The Hartree–Fock weight in β-alanine, from energy moments

β-Alanine, C₃H₇NO₂, has the SMILES NCCC(=O)O, whose order numbers its heavy atoms. The conformer taken has these (x, y, z) in Å: N1 (0.10, 0.14, 2.19), C2 (0.04, −0.53, 0.89), C3 (0.03, 0.51, −0.22), C4 (0.06, −0.10, −1.60), O5 (0.09, −1.29, −1.86), O6 (0.04, 0.85, −2.57), H on N1 (−0.79, 0.60, 2.38), H on N1 (0.21, −0.55, 2.93), H on C2 (−0.82, −1.21, 0.76), H on C2 (0.94, −1.15, 0.79), H on C3 (0.89, 1.18, −0.12), H on C3 (−0.85, 1.16, −0.15), H on O6 (0.06, 0.37, −3.42). Ĥ is the Coulomb Hamiltonian of 36 electrons (12 more are frozen) in 19 orbitals: 7a² 8a² 9a² 10a² 11a² 12a² 13a² 14a² 15a² 16a² 17a² 18a² 19a² 20a² 21a² 22a² 23a² 24a² of Hartree–Fock (RHF) in cc-pVDZ, and the lowest of the 13 virtual combinations closest to the STO-3G space. Its rounded integrals define a finite-basis problem, not the continuum one. Energies are in mEh, with totals counted from E(RHF) = −321.897 Eh. The Fock levels are 7a −1458 (45% on O6), 8a −1354 (46% on O5), 9a −1184 (50% on N1), 10a −1040 (37% on C3), 11a −881 (25% on H), 12a −788, 13a −699 (49% on O5), 14a −691 (23% on O6), 15a −670 (30% on H), 16a −637, 17a −609 (28% on O6), 18a −581 (26% on O6), 19a −550 (20% on N1), 20a −526 (32% on C3), 21a −498 (44% on H), 22a −475 (57% on O5), 23a −448 (70% on O5), 24a −397 (76% on N1) and 25a 251 (61% on C4). Percentages are uncertified weights of orbitals on atoms (all H together) and, below, of vectors in excitations i → a of the RHF determinant (only the largest are listed).

ψ is the lowest of 190 ¹A states (in C₁), with energy E₀. Bound w = |⟨Φ|ψ⟩|², for the RHF determinant Φ, from its Lanczos coefficients a_k (diagonal) and b_k, which encode its energy moments, and a sharp floor under the second level. Bounds are rounded outwards. Widths are taken from the printed bounds; other table entries, intermediate steps and diagnostics use unrounded values.

As exceptions, (V/D)², the share of the variance and the share of the slack come from the printed numbers.

The second ¹A level (88% 23a → 25a), rounded down, is β = 244. A verified Cholesky factorization of Ĥ − β plus a rank-one term proves that only ψ lies below it (this step needs the whole matrix, and is not timed below). So w is Φ's whole weight below 244. These are the heaviest excitations in ψ, each with the norm V and mean energy D of its part of ĤΦ, and the first-order weight (V/D)² (all uncertified):
excitation | coupling V | energy D | (V/D)² | weight in ψ
22a² → 25a² | 105 | 930 | 0.013 | 0.012
16a 22a → 25a² | 38 | 1179 | 0.0010 | 0.0019
22a → 25a | 0 | – | 0 | 0.0015
15a 22a → 25a² | 31 | 1184 | 0.00069 | 0.0012
17a 22a → 25a² | 27 | 1128 | 0.00057 | 0.0011

Their V² make up 55% of the variance, b₁² = 159.92². With a₁ = 0, Cantelli's inequality gives w ≥ 244²/(244² + 159.92²) ≈ 0.699. Next, a₂ = 1329.54, so the Ritz values are 664.77 ∓ √(664.77² + 159.92²) = −18.97 and 1348.51. As E₀ is below the first, averaging (Ĥ − 1348.51)² in Φ gives w ≤ (159.92² + 1348.51²)/1367.48² ≈ 0.987 (Gauss). For the other side, the pivots of the Lanczos matrix minus β start from d₁ = −244, with d₂ = 1329.54 − 244 + 159.92²/244 = 1190.4. Closing the chain with a* = β + b₂²/d₂ = 244 + 601.68²/1190.4 = 548.1 makes β an eigenvalue, with the levels −34.4, 244 and 1668.1 (Gauss–Radau) and the lowest eigenvector (1, −0.2154, 0.2224). No spectrum with these moments has less weight below β (Chebyshev–Markov–Stieltjes), so w ≥ 1/(1 + 0.2154² + 0.2224²) ≈ 0.912.

Repeating this for 8 steps (0.4 ms to find a_k and b_k), the lowest levels also enclose E₀ (Lehmann, Ritz). The last column uses the uncertified w = 0.97686:
k | a_k | b_k | d_k | a* | E₀ ≥ | E₀ ≤ | w ≥ | w ≤ | width/(1 − w)
1 | 0 | 160 | −244 | 139 | −104.9 | 0 | 0.699 | 1 | 13
2 | 1330 | 602 | 1190 | 548 | −34.5 | −18.9 | 0.912 | 0.987 | 3.2
3 | 2099 | 707 | 1551 | 566 | −24.0 | −21.6 | 0.966 | 0.981 | 0.65
4 | 1515 | 844 | 949 | 995 | −22.94 | −22.23 | 0.9731 | 0.9786 | 0.24
5 | 2061 | 831 | 1067 | 892 | −22.65 | −22.44 | 0.9754 | 0.9774 | 0.086
6 | 1990 | 414 | 1098 | 400 | −22.527 | −22.504 | 0.97667 | 0.97693 | 0.011
7 | 1473 | 589 | 1074 | 567 | −22.5131 | −22.5094 | 0.976832 | 0.976881 | 0.0021
8 | 1326 | 541 | 759 | 630 | −22.5114 | −22.5105 | 0.976856 | 0.976869 | 0.00056

At k = 3, 72% of the slack is in the lower bound, whose spectrum puts 0.018 at 244. The true second level has 9.4×10⁻⁹, and the heaviest excited levels have 0.0045 at 432 (88% 22a → 25a), 0.0056 at 1054 (11% 18a 22a → 25a²) and 0.0027 at 1083 (18% 16a 22a → 25a²), uncertified. Lowering β to 111 or 31 would leave w ≥ 0.936 or 0.778. Knowing E₀ = −22.51 would give Eckart's w ≥ 244/266.51 ≈ 0.915, and Gordon's w ≤ 1/(1 + (22.51/159.92)²) ≈ 0.981, and then [0.968, 0.979] at k = 2, [0.9752, 0.9772] at k = 3 and [0.97630, 0.97692] at k = 4.

Varying C4–O5 (moving its two sides rigidly), with new orbitals each time:
C4–O5 | b₁ | a₂ | b₂ | β | w ≥ (Cantelli) | w at k = 2 | w later | heaviest excitation
1.10 Å | 161 | 1457 | 594 | 302 | 0.777 | [0.942, 0.989] | [0.9812, 0.9834] at k = 4 | 0.24% 21a² → 25a²
1.22 Å | 160 | 1330 | 602 | 244 | 0.699 | [0.912, 0.987] | [0.9754, 0.9774] at k = 5 | 1.2% 22a² → 25a²
1.40 Å | 152 | 1252 | 595 | 187 | 0.603 | [0.876, 0.986] | [0.97036, 0.97116] at k = 6 | 1.7% 23a² → 25a²
1.60 Å | 132 | 1335 | 534 | 186 | 0.665 | [0.921, 0.991] | [0.9790, 0.9829] at k = 5 | 0.49% 23a² → 25a²
2.00 Å | 119 | 1350 | 497 | 176 | 0.686 | [0.936, 0.993] | [0.9857, 0.9893] at k = 4 | 0.15% 23a² → 25a²

So w is lower at 1.40 Å than at any other value shown.